Order of two Bloch levels at Z in an orthorhombic lattice with space group Pcca

A particle in the infinite continuum has H = −∇² + V, with

V = 2.5 C₁ + 2 C₂ + 2.5 C₃
C₁ = cos x sin y sin z
C₂ = cos 2x cos y
C₃ = sin x sin 2z

The coordinates are the phases bᵢ·r of the cell's reciprocal basis, so ∇² = ∂x² + 1.5∂y² + 2∂z², with energies in units of ħ²b₁²/2m. Reciprocal vectors G = (h, j, l) have integer entries, and |G|² = h² + 1.5j² + 2l².

At Bloch vector k = (0, 0, 1/2), sector A is odd under (x, y, z) → (−x, y, −z + π) and (x + π, −y, −z + π). Sector B is even under (−x, −y, −z), and odd under (x + π, y, −z). Bound their lowest levels, E_A and E_B, and Δ = E_B − E_A.

Bounds are rounded outwards (lower ones down, upper ones up), and each term in a sum's upper bound is rounded up. Percentages, and bounds on Δ for this V, come from the printed numbers.

Term by term V ≥ −(2.5×1 + 2×1 + 2.5×1) = −7, and subdividing the cell proves V ≥ v = −4.51.

Sector A has symmetrized waves of kinetic energy 0.5, 1.5, 2, …, of which nine are needed.

function | kinetic energy t | mean square
f₁ = cos(z/2) − sin(z/2) | 0.5 | 1
f₂ = sin(x + y) sin(z/2) + sin(x − y) cos(z/2) | 3 | 1/2
f₃ = sin(x + y) cos(z/2) + sin(x − y) sin(z/2) | 3 | 1/2
f₄ = sin x cos(3z/2) − sin x sin(3z/2) | 5.5 | 1/2
f₅ = cos(2x + y) cos(z/2) − cos(2x − y) sin(z/2) | 6 | 1/2
f₆ = cos(2x + y) sin(z/2) − cos(2x − y) cos(z/2) | 6 | 1/2
f₇ = sin(x + y) sin(3z/2) − sin(x − y) cos(3z/2) | 7 | 1/2
f₈ = sin(x + y) cos(3z/2) − sin(x − y) sin(3z/2) | 7 | 1/2
f₉ = sin x cos(5z/2) + sin x sin(5z/2) | 13.5 | 1/2

C₁f₁ = (1/4) f₂ − (1/4) f₃ + (1/4) f₇ + (1/4) f₈
C₂f₁ = (1/2) f₅ − (1/2) f₆
C₃f₁ = −(1/2) f₄ + (1/2) f₉
Vf₁ = 0.625 f₂ − 0.625 f₃ − 1.25 f₄ + f₅ − f₆ + 0.625 f₇ + 0.625 f₈ + 1.25 f₉

So f₁ has energy θ = 0.5, and squared couplings (after normalization) w₂ = 0.625²/2 = 0.1953125, w₃ = 0.625²/2 = 0.1953125, w₄ = 1.25²/2 = 0.78125, w₅ = 1²/2 = 0.5, w₆ = 1²/2 = 0.5, w₇ = 0.625²/2 = 0.1953125, w₈ = 0.625²/2 = 0.1953125 and w₉ = 1.25²/2 = 0.78125. W = V − v is nonnegative with mean 4.51 in f₁, so Cauchy–Schwarz gives W ≥ |Wf₁⟩⟨Wf₁|/⟨f₁, Wf₁⟩ (Aronszajn). This rank-one term lifts the lowest level of −∇² + v from −4.01 to at least E, for any E between that and the next level, −3.01, at which Σ w/(t + v − E) ≤ 4.51²/(E + 4.01) − 4.51. At E = −3.02 the left side is 0.390625/1.51 + 0.78125/4.01 + 1/4.51 + 0.390625/5.51 + 0.78125/12.01 ≤ 0.259 + 0.195 + 0.222 + 0.071 + 0.066 = 0.813 and the right is at least 16.035, so E_A ≥ −3.02. V averages 0 in f₄, so f₁ + u f₄ has energy (0.5 − 1.25 u + 2.75 u²)/(1 + 0.5 u²), and u = 0.24 gives E_A ≤ 0.35.

Sector B starts at t = 1.5, 2, 3, …, of which 13 are needed.

function | t | mean square
g₁ = cos x cos(z/2) | 1.5 | 1/4
g₂ = sin y sin(z/2) | 2 | 1/4
g₃ = cos(x + y) cos(z/2) | 3 | 1/4
g₄ = cos(x − y) cos(z/2) | 3 | 1/4
g₅ = sin(2x + y) sin(z/2) | 6 | 1/4
g₆ = sin(2x − y) sin(z/2) | 6 | 1/4
g₇ = sin y sin(3z/2) | 6 | 1/4
g₈ = sin 2x sin(3z/2) | 8.5 | 1/4
g₉ = sin(2x + y) sin(3z/2) | 10 | 1/4
g₁₀ = sin(2x − y) sin(3z/2) | 10 | 1/4
g₁₁ = cos(3x + y) cos(z/2) | 11 | 1/4
g₁₂ = cos(3x − y) cos(z/2) | 11 | 1/4
g₁₃ = sin 2x sin(5z/2) | 16.5 | 1/4

C₁g₁ = (1/4) g₂ + (1/8) g₅ − (1/8) g₆ + (1/4) g₇ + (1/8) g₉ − (1/8) g₁₀
C₂g₁ = (1/4) g₃ + (1/4) g₄ + (1/4) g₁₁ + (1/4) g₁₂
C₃g₁ = (1/4) g₈ + (1/4) g₁₃
Vg₁ = 0.625 g₂ + 0.5 g₃ + 0.5 g₄ + 0.3125 g₅ − 0.3125 g₆ + 0.625 g₇ + 0.625 g₈ + 0.3125 g₉ − 0.3125 g₁₀ + 0.5 g₁₁ + 0.5 g₁₂ + 0.625 g₁₃

Here θ = 1.5, and w₂ = 0.625² = 0.390625, w₃ = 0.5² = 0.25, w₄ = 0.5² = 0.25, w₅ = 0.3125² = 25/256, w₆ = 0.3125² = 25/256, w₇ = 0.625² = 0.390625, w₈ = 0.625² = 0.390625, w₉ = 0.3125² = 25/256, w₁₀ = 0.3125² = 25/256, w₁₁ = 0.5² = 0.25, w₁₂ = 0.5² = 0.25 and w₁₃ = 0.625² = 0.390625. Now W has mean 4.51, and E = −2.53 lies between −3.01 and −2.51. The sum is 0.390625/0.02 + 0.5/1.02 + 0.5859375/4.02 + 0.390625/6.52 + 0.1953125/8.02 + 0.5/9.02 + 0.390625/14.52 ≤ 19.532 + 0.491 + 0.146 + 0.060 + 0.025 + 0.056 + 0.027 = 20.337, against 4.51²/0.48 − 4.51 ≥ 37.865, so E_B ≥ −2.53. V averages 0 in g₂, so g₁ + u g₂ has energy (1.5 + 1.25 u + 2 u²)/(1 + u²), and u = −0.68 gives E_B ≤ 1.08.

So far −2.88 ≤ Δ ≤ 4.1, which leaves the order open. Now let P project on a sector's n functions of least kinetic energy, listed above or not. Ritz's upper bound ignores the rest. Schur's lower bound keeps the couplings to them, but lowers V to −4.51 among them. Aronszajn's lowers W = V + 4.51 ≥ 0 to WP(PWP)⁻¹PW, and also bounds the second level, which Temple's inequality needs.

sector | n | Ritz (upper) | Schur | Aronszajn | Temple | (upper − best lower)/splitting | time
A | 1 | 0.50 | −3.02 | −3.02 | no bound | 504% | 3 ms
A | 3 | 0.50 | −1.77 | −1.64 | no bound | 306% | 4 ms
A | 7 | 0.35 | −0.74 | −0.56 | −21.78 | 130% | 5 ms
A | 16 | −0.011 | −0.115 | −0.109 | −1.574 | 14% | 6 ms
A | 40 | −0.073 | −0.085 | −0.085 | −0.285 | 1.7% | 9 ms
A | 90 | −0.08145 | −0.08242 | −0.08239 | −0.11337 | 0.13% | 22 ms
A | 201 | −0.0822734 | −0.0822774 | −0.0822774 | −0.0825240 | 0.00057% | 80 ms
B | 1 | 1.50 | −2.63 | −2.53 | no bound | 577% | 4 ms
B | 4 | 0.91 | −0.11 | −0.04 | no bound | 136% | 4 ms
B | 9 | 0.80 | 0.42 | 0.46 | −2.28 | 49% | 4 ms
B | 21 | 0.69 | 0.57 | 0.58 | −0.16 | 16% | 6 ms
B | 48 | 0.6189 | 0.6157 | 0.6158 | 0.5684 | 0.44% | 11 ms
B | 107 | 0.61653 | 0.61629 | 0.61629 | 0.61067 | 0.034% | 29 ms
B | 242 | 0.61632343 | 0.61632244 | 0.61632245 | 0.61627791 | 0.00014% | 0.1 s

Hence 0.69859585 ≤ Δ ≤ 0.69860083, and A is lower. Among all the levels at this k (uncertified), E_A is shared by bands 1 and 2 and E_B is shared by bands 3 and 4.

First-order perturbation theory gives Δ = 1. Second order gives 0.5 − 0.390625/2.5 − 0.78125/5 − 1/5.5 − 0.390625/6.5 − 0.78125/13 ≈ −0.1145 for A, which is provably too low, by about 4.6% of |Δ|. For B it gives 1.5 − 0.390625/0.5 − 0.5/1.5 − 0.5859375/4.5 − 0.390625/7 − 0.1953125/8.5 − 0.5/9.5 − 0.390625/15 ≈ 0.0978, which is provably too low, by about 74% of |Δ|.

By Hellmann–Feynman, ⟨C⟩ is a level's slope in that term's amplitude. Every term has mean 0 in f₁ and g₁. The means in the converged states are uncertified, and the last column is proved.

term | mean in state A | in state B | Δ without the term
C₁ | −0.15 | −0.31 | [0.988, 0.989]
C₂ | −0.17 | −0.20 | [0.731, 0.732]
C₃ | −0.16 | −0.08 | [0.593, 0.594]